Random isotopes in a harmonic stacked kagome lattice: the zero-point energy

Atoms of mass 1 on the infinite stacked kagome lattice (kagome layers directly above one another) have one displacement x each. A site has 4 in-plane bonds and 2 interlayer bonds. A bond costs ½K(x_i − x_j)², with K = 1 (in-plane) and 1 (interlayer), and each site has a tether ½x². Independently, with probability 2/3, each atom has its mass multiplied by 1/4.
Bound the quantum ground-state energy per atom, e, with ħ = 1.

Bounds and ranges, including those in percent, are rounded outwards (lower ends down, upper ends up). Gaps and other percentages come from the printed bounds.

Let ξ = 1 or 4 be the factor on an atom's inverse mass, so that ξ_k = ⟨ξᵏ⟩ = 3, 11, 43, 171, 683. With D the force-constant matrix in mass-weighted coordinates, e = ½ tr √D per atom. This is 1.29891 to 1.29892 if every ξ = 1, and 2.59782 to 2.59783 if every ξ = 4. It is jointly concave in the ξ's and, as a trace norm, jointly convex in their square roots. By Jensen's inequality, the uniform crystal with ξ = 3 gives e ≤ 2.2498, and that with ξ = 25/9 = ⟨√ξ⟩² gives e ≥ 2.1648. The latter is also the energy of two pure domains, up to rounding.

At most μ₀ = 1 mode per atom can have ω > 0. The moments μ_k = tr Dᵏ per atom are sums over closed walks on the atoms. Staying has the weight 7/m, and stepping along a bond −K/m. Using one atom j times brings a factor ξ_j:
μ₁ = 7ξ₁ = 21
μ₂ = 49ξ₂ + 6ξ₁² = 593
μ₃ = 343ξ₃ + 126ξ₁ξ₂ − 4ξ₁³ = 18799
μ₄ = 2401ξ₄ + 1176ξ₁ξ₃ + 594ξ₂² − 52ξ₁²ξ₂ + 16ξ₁⁴ = 630297
μ₅ = 16807ξ₅ + 10290ξ₁ξ₄ + 10500ξ₂ξ₃ + 70ξ₁²ξ₃ + 50ξ₁ξ₂² + 480ξ₁³ξ₂ − 40ξ₁⁵ = 21902531

Now 2e sums ω over the modes, and μ_k sums ω²ᵏ. By Hölder's inequality, e ≤ ½√(μ₀μ₁) ≤ 2.2913 and e ≥ ½√(μ₁³/μ₂) ≥ 1.9759. Polynomials that are nonnegative for ω ≥ 0 and have no odd power beyond ω, summed over the modes, do better:
(ω − 3)²(ω − 6)²(ω² + 18ω + 99) = ω⁶ − 108ω⁴ + 6075ω² − 26244ω + 32076 ≥ 0, so 52488e ≤ 32076μ₀ + 6075μ₁ − 108μ₂ + μ₃, or e ≤ 2.1797.
ω(ω − 4)²(ω − 6)²(31ω³ + 620ω² + 4444ω + 12000) = 31ω⁸ − 3368ω⁶ + 137968ω⁴ − 3200256ω² + 6912000ω ≥ 0, so 13824000e ≥ 3200256μ₁ − 137968μ₂ + 3368μ₃ − 31μ₄, or e ≥ 2.1098.

Such polynomials with n double roots need the moments up to μ_2n, and the best roots are Gauss nodes. The moments are exact, from an expansion in the fluctuations of ξ with the listed number of terms.
n | μ_2n/μ_(2n−1) | terms | e ≥ | e ≤ | gap/upper bound | seconds from n − 1 to n
2 | 33.5 | 726 | 2.112 | 2.179 | 3.1% | 0.005
3 | 35.7 | 6093 | 2.1546 | 2.1687 | 0.65% | 0.02
4 | 37.1 | 48115 | 2.1631 | 2.1674 | 0.20% | 0.1
5 | 38.0 | 367621 | 2.16531 | 2.16700 | 0.078% | 0.9
6 | 38.7 | 2778530 | 2.16627 | 2.16688 | 0.028% | 8
In all, 2.16627 ≤ e ≤ 2.16688.

The random mixture lies 0.06% to 0.10% above two pure domains, so zero-point motion strictly favours demixing. At other probabilities, with n = 5 or the domains for the lower bound:
probability | μ₁ | μ₂ | e ≥ | e ≤ | excess over domains
0.1 | 9.1 | 132.64 | 1.42880 (domains) | 1.42979 | at most 0.070%
0.25 | 12.25 | 251.125 | 1.62363 (domains) | 1.62549 | at most 0.12%
0.5 | 17.5 | 454 | 1.94861 | 1.95075 | 0.01% to 0.13%
0.75 | 22.75 | 663.625 | 2.27361 | 2.27491 | 0.02% to 0.08%
0.9 | 25.9 | 792.64 | 2.46814 | 2.46881 | 0.008% to 0.036%